Sharing out the kinetic energy in He₂H₃⁶⁺ as a trigonal bipyramid

Nuclei 1–3 (charge 1) are at height z = 0, 0.6 from the z axis, at azimuths 0°, 120° and 240°; nucleus 4 (charge 2) is at (0,0,0.6); nucleus 5 (charge 2) is at (0,0,−0.6). They are held fixed. An electron in ℝ³, at distances r₁, …, r₅ from them, has H = −½Δ − 1/r₁ − 1/r₂ − 1/r₃ − 2/r₄ − 2/r₅ in atomic units. How well do fragments of fewer than 5 nuclei bound its ground energy E from below?

Bounds are rounded outwards (lower ones down, upper ones up). Gaps, and the percentages of them closed, come from the printed bounds.

The point group D₃h makes the sites within {1–3} and {4,5} equivalent. The distances are
site | to 1 | to 2 | to 3 | to 4 | to 5
1 | 0 | 1.04 | 1.04 | 0.849 | 0.849
4 | 0.849 | 0.849 | 0.849 | 0 | 1.2

If H is an average of Hamiltonians with charges on fewer sites, E is at least the average of their ground energies, since H's ground state is a trial state for each of these fragments. If each fragment's weight is shared among its images under D₃h, it's enough to match the total charges 3 on {1–3} and 4 on {4,5}. Single atoms do best with charge 7 each and the weights 3/7 and 4/7, which gives E ≥ −24.5. For more sites, a search with linear programs picks weights, and charges in steps of 0.5. Pairs are certified in spheroidal coordinates, larger fragments by Birman–Schwinger.

With nearest-neighbour pairs:
−½Δ − 3/r₁ − 4/r₄ (sites 0.849 apart) ≥ −11.82, weight 1
Its images average to H, so E ≥ −11.82.

With all pairs:
−½Δ − 3.5/r₁ − 3.5/r₂ (sites 1.04 apart) ≥ −10.19, weight 3/7
−½Δ − 3.5/r₄ − 3.5/r₅ (sites 1.2 apart) ≥ −9.55, weight 4/7
The charges add up: (3/7)(7) = 3 on {1–3}; (4/7)(7) = 4 on {4,5}. So E ≥ −(3/7)(10.19) − (4/7)(9.55) ≥ −9.83.

With triples:
−½Δ − 2.5/r₁ − 2.5/r₂ − 2.5/r₃ (sites 1.04, 1.04, 1.04 apart) ≥ −9.10, weight 4/17
−½Δ − 1.5/r₁ − 2.5/r₄ − 2.5/r₅ (sites 0.849, 0.849, 1.2 apart) ≥ −7.82, weight 10/17
−½Δ − 2/r₁ − 3/r₄ − 3/r₅ ≥ −10.42, weight 3/17
The charges add up: (4/17)(7.5) + (10/17)(1.5) + (3/17)(2) = 3 on {1–3}; (10/17)(5) + (3/17)(6) = 4 on {4,5}. So E ≥ −(4/17)(9.10) − (10/17)(7.82) − (3/17)(10.42) ≥ −8.58.

With quadruples:
−½Δ − 2/r₁ − 2/r₂ − 2/r₃ − 1.5/r₄ (sites 1.04, 1.04, 0.849, 1.04, 0.849, 0.849 apart) ≥ −8.93, weight 2/19
−½Δ − 1/r₁ − 1.5/r₂ − 2/r₄ − 2/r₅ (sites 1.04, 0.849, 0.849, 0.849, 0.849, 1.2 apart) ≥ −7.49, weight 12/19
−½Δ − 1.5/r₁ − 1.5/r₂ − 2.5/r₄ − 2.5/r₅ ≥ −9.86, weight 5/19
The charges add up: (2/19)(6) + (12/19)(2.5) + (5/19)(3) = 3 on {1–3}; (2/19)(1.5) + (12/19)(4) + (5/19)(5) = 4 on {4,5}. So E ≥ −(2/19)(8.93) − (12/19)(7.49) − (5/19)(9.86) ≥ −8.27.

All 5 nuclei together, with 19 Sturmian shells each, give −8.0296 ≤ E ≤ −8.0273 in 2.4 s. Gaps are measured from −8.0273.
fragments | site sets tried | lower | gap/(−E) | previous gap closed | added time
atoms | 2 | −24.5 | 205% | – | –
nearest-neighbour pairs | 1 | −11.82 | 47% | 77% | 0.3 s
all pairs | 3 | −9.83 | 22% | 52% | 0.2 s
triples | 3 | −8.58 | 6.9% | 69% | 7.9 s
quadruples | 2 | −8.27 | 3.0% | 56% | 11 s

By weight, the chosen pairs are 1.13 apart, against 0.941 over all 10 pairs. Searching again without one pair and its equivalents takes −9.83 to −11.82 for {4,5} and −10.99 for {1,2}. The pair bound lets each fragment choose its own state, with these uncertified moments:
state | ⟨−½Δ⟩ | ⟨1/r⟩ at 1–3 | ⟨1/r⟩ at 4,5
{1,2}, charges 3.5, 3.5 | 5.45 | 2.23 | –
{4,5}, charges 3.5, 3.5 | 5.35 | – | 2.13
all 5 | 2.6 | 1.40 | 1.60
On average they pay 5.39 of kinetic energy for 15.2 of attraction, where the real state pays 2.6 for 10.6.

The nuclei repel by at least 20.36, so the −11.82 from nearest-neighbour pairs, unlike the atoms' bound, puts this geometry above −2, the energy of He⁺ and 4 distant bare nuclei.